A static Holstein distortion of the Hubbard model on the zigzag ladder at n = 1

Spin-½ electrons move on an infinite one-dimensional lattice with sites A and B in each cell. Each cell's bonds, with the far end's cell offset in brackets, are of two types:
  α (first neighbours): A–B, B–A(1), with t = 1
  β (second neighbours): A–A(1), B–B(1), with t = −0.5
Each site has four bonds.

  H = −Σ_bonds t T_ij + Σ_sites U d_i,

with T_ij = Σ_σ (c†_iσ c_jσ + h.c.), n_i = n_i↑ + n_i↓ and d_i = n_i↑ n_i↓. Here U = 2. There is n = 1 electron per site, and e is the ground-state energy per site. A static distortion adds u n_i to H on A, and subtracts it on B, at an elastic cost Ku² per site, with |u| ≤ 4. For which K does the minimum of Φ = e(u) + Ku² provably lie at u ≠ 0, and where?

Bounds on e, Φ and |u| are rounded outwards (lower ones down, upper ones up), and the limits on K down; a tiny safety margin can shift even round values. Gaps come from the printed numbers.

Lower bounds come from Anderson's argument. In a symmetry-averaged state equivalent terms have equal means, so one cell of H − μ Σ n_i has the same mean as any cluster operator h with the same total coefficient for each type of term. That mean is at least the lowest level of h over all particle numbers. All sites are equivalent. At u ≠ 0 only the symmetries that keep the distortion count, so some types split. The coefficients are optimized on the sites A0 B0 A1 B1, and then on A0 B0 A1 B1 A2 B2 A3, there with T_ij and S_i·S_j allowed on further pairs (S_i the spin at i), in 2 s a point. Sites are named by position, so B1 is site B of cell 1. Upper bounds are from matrix-product states of bond dimension up to 56. The gap between the two is given relative to the energy 0.8478 that the undistorted trial state gains over uncorrelated sites, filled at random so as to minimize just the on-site terms. At u = 0 these have energy 0.

At u = 0, with sites numbered from 1 as listed, the coefficients on four sites, at μ = 0.05, round to
  h = −(T_12 + T_34)/2 − T_23 + (T_13 + T_24)/2 + 0.53(d_1 + d_4)/2 + 3.47(d_2 + d_3)/2 − 0.2(n_1 + n_4)/2 + 0.1(n_2 + n_3)/2.
With 0, 1, 2, … electrons the lowest levels are about 0.00, −0.95, −1.63, −2.069, −2.073, −2.041, −1.89, 0.68, 3.80. The proved minimum gives e ≥ [−2.0726 + 0.05 × 2]/2 = −0.9863. A separate certificate, not shown, has less rounded coefficients, and its own minimum over all particle numbers gives −0.9860.

At u = 2, the coefficients on four sites, at μ = 0.192, round to
  h = −0.564 T_12 − 0.995 T_23 − 0.441 T_34 + 0.5 T_13 + 0.5 T_24 + 0.539 d_1 + 1.461 d_3 + 2.004 d_2 − 0.004 d_4 − 0.052 n_1 + 1.86 n_3 − 2.187 n_2 − 0.005 n_4.
The levels are about 0.00, −2.56, −3.69, −3.741, −3.741, −3.742, −3.36, −0.56, 3.23. The proved minimum gives e ≥ [−3.7416 + 0.192 × 2]/2 = −1.6788.

The table's other lower bounds, including all those on 7 sites, come from separate certificates that are not shown. Unless stated otherwise, what follows uses the better lower bound in each row.
u | lower bound, 4 sites | lower bound, 7 sites | upper bound | gap
0 | −0.9860 | −0.8831 | −0.8478 | 4.2%
0.25 | −0.9966 | −0.8945 | – | –
0.5 | −1.0291 | −0.9298 | −0.9018 | 3.3%
1 | −1.1609 | −1.0762 | −1.0620 | 1.7%
1.5 | −1.3808 | −1.3191 | −1.3138 | 0.63%
2 | −1.6788 | −1.6389 | −1.6370 | 0.22%
2.5 | −2.0372 | −2.0125 | −2.0117 | 0.094%
3 | −2.4377 | −2.4223 | −2.4218 | 0.059%
4 | −3.3132 | −3.3066 | – | –

The lattice distorts if some trial state has Φ below the lower bound at u = 0:
  u = 0.5: (−0.8831 + 0.9018)/0.5² proves it for K < 0.074
  u = 1: (−0.8831 + 1.0620)/1² proves it for K < 0.178
  u = 1.5: (−0.8831 + 1.3138)/1.5² proves it for K < 0.191
  u = 2: (−0.8831 + 1.6370)/2² proves it for K < 0.188
  u = 2.5: (−0.8831 + 2.0117)/2.5² proves it for K < 0.180
  u = 3: (−0.8831 + 2.4218)/3² proves it for K < 0.170
So u ≠ 0 for every K < 0.191. The bound from four sites would reach K < 0.164. If the trial energy at u = 0 were exact, the limit would be 0.216.

A symmetry reverses u, and e is concave in u since H is linear in it. So between grid points e lies above the chords of the lower bounds. At K = 0.15 the best trial state has Φ ≤ −2.0117 + 0.15 × 2.5² ≤ −1.0742.
range of u | slope of the chord | Φ is at least | verdict
0 to 0.25 | −0.0456 | −0.8866 | excluded
0.25 to 0.5 | −0.1412 | −0.8925 | excluded
0.5 to 1 | −0.2928 | −0.9263 | excluded
1 to 1.5 | −0.4858 | −0.9816 | excluded
1.5 to 2 | −0.6396 | −1.0389 | excluded
2 to 2.5 | −0.7472 | −1.0751 | possible
2.5 to 3 | −0.8196 | −1.0831 | possible
3 to 4 | −0.8843 | −1.0723 | excluded
Solving for the crossings, and rounding outwards, leaves 2.41 ≤ |u| ≤ 2.98.

At K = 0.11, u = 3 gives Φ ≤ −1.4318, which leaves 2.99 ≤ |u| ≤ 4. At K = 0.3, u = 0 gives Φ ≤ −0.8478, which leaves |u| ≤ 0.65. At K = 1, u = 0 gives Φ ≤ −0.8478, which leaves |u| ≤ 0.22.